The lowest band of a two-dimensional electron in a reversing magnetic field

H = −∂²/∂x² + (−i∂/∂y − A(x))² + V(x) acts in the continuum plane. The field B = A′ is −1 for x < 0, −2 for 0 < x < 1, 1 for 1 < x < 2 and 1 for x > 2, and A(0) = 0. V is −0.5 for 1 < x < 2, and otherwise 0. Enclose E, the bottom of the spectrum.

Bounds are rounded outwards (lower ones down, upper ones up), and the least values of G and the parabolas' minima are rounded down. Gaps come from the printed numbers.

Here A = −x, −2x, x − 3 and x − 3 in turn. For ψ = e^(iky)f(x), the potential for f is (A − k)² + V, with lowest level E(k). The commutator of the two velocities gives H ≥ −B + V ≥ −1.5. Dropping the field altogether gives −0.054.

From above, take f = 4 + 3x − x² on −1 < x < 4, and 0 elsewhere.
x | ∫f² | ∫f′² | ∫Af² | ∫A²f²
−1 to 0 | 181/30 | 49/3 | 97/60 | 71/105
0 to 1 | 811/30 | 13/3 | −913/30 | 4484/105
1 to 2 | 1141/30 | 1/3 | −1141/20 | 9311/105
2 to 4 | 496/15 | 62/3 | −68/5 | 1192/105
The best k is ⟨A⟩ ≈ −0.9549, with energy 0.4000 + 1.3767 − 0.9118 − 0.1826 (the last from V), so E ≤ 0.683.

At k = −1.1, for any continuous F, expanding ∫(f′ + Ff)² ≥ 0 bounds E(k) by the least of G = F′ − F² + (A + 1.1)² + V.
x | F | G | least
below 0 | −1.28 + 0.9x | 0.4716 + 0.104x + 0.19x² | 0.457
0 to 0.25 | −1.28 + 1.08x | 0.6516 − 1.6352x + 2.8336x² | 0.419
0.25 to 0.5 | −1.28 + 1.08x | 0.6516 − 1.6352x + 2.8336x² | 0.415
0.5 to 0.75 | −1.22 + 0.96x | 0.6816 − 2.0576x + 3.0784x² | 0.422
0.75 to 1 | −0.89 + 0.52x | 0.9379 − 3.4744x + 3.7296x² | 0.430
1 to 1.25 | −0.93 + 0.56x | 2.8051 − 2.7584x + 0.6864x² | 0.429
1.25 to 1.5 | −1.18 + 0.76x | 2.4776 − 2.0064x + 0.4224x² | 0.418
1.5 to 1.75 | −1.42 + 0.92x | 2.0136 − 1.1872x + 0.1536x² | 0.406
1.75 to 2 | −1.77 + 1.12x | 1.0971 + 0.1648x − 0.2544x² | 0.409
2 to 2.25 | −0.97 + 0.72x | 3.3891 − 2.4032x + 0.4816x² | 0.420
2.25 to 2.5 | −1.06 + 0.76x | 3.2464 − 2.1888x + 0.4224x² | 0.414
2.5 to 2.75 | −1.06 + 0.76x | 3.2464 − 2.1888x + 0.4224x² | 0.410
2.75 to 3 | −1.06 + 0.76x | 3.2464 − 2.1888x + 0.4224x² | 0.421
above 3 | −1.48 + 0.9x | 2.3196 − 1.136x + 0.19x² | 0.621
So E(−1.1) ≥ 0.406, against an uncertified estimate of 0.532.

Outside −4.5 ≤ k ≤ 2.5, |A − k| ≥ 2.5 for 0 ≤ x ≤ 2. Any zero of A − k then has 2.5 magnetic lengths of uniform field on each side. Cut out with Neumann ends, that oscillator starts above 0.98|B|, and the potential is higher everywhere else, so E(k) ≥ 0.98. In between, E(k) − k² is a minimum of functions linear in k, so it's concave and lies above its chords. Fine step potentials bound E(k) at each node:
k | E(k) ≥ | parabola below E back to the last node (rounded) | its minimum
−4.5 | 9.932 | – | –
−1.7 | 0.748 | k² + 2.9200k + 2.8220 | 0.748 at −1.7
−1.2 | 0.533 | k² + 2.4700k + 2.0570 | 0.531 at −1.24
−1 | 0.541 | k² + 2.2400k + 1.7810 | 0.526 at −1.12
−0.7 | 0.627 | k² + 1.9867k + 1.5277 | 0.540 at −0.99
0 | 0.915 | k² + 1.1114k + 0.9150 | 0.606 at −0.56
1.2 | 0.999 | k² − 1.1300k + 0.9150 | 0.595 at 0.57
2.5 | 0.999 | k² − 3.7000k + 3.9990 | 0.576 at 1.85
The weakest stretch, −1.2 to −1, gives E ≥ 0.526.

Finite elements at k = −1.135 give E ≤ 0.53119. Adding nodes where the bound is weakest, with each E(k) bounded to five places:
nodes | weakest k | lower | gap/max abs(B) | seconds
2 | −0.36 | −7.2 | 3.9 | 0.9
4 | 1.23 | −0.7 | 0.62 | 1
7 | −1.20 | 0.500 | 0.016 | 2
11 | −1.15 | 0.53105 | 7.0e-5 | 4
With 11 nodes, the parabolas stay above the unrounded upper bound outside [−1.2, −1.12], so any minimizing k lies there.

At k = −1.135, ⟨x⟩ ≈ 1.50, ⟨(A − k)²⟩ ≈ 0.350 and E″ ≈ 1.2, and the regions hold 0.0267, 0.2319, 0.4800 and 0.2614 of the state (uncertified). The band dips at least 0.468 below the bulk Landau level 1.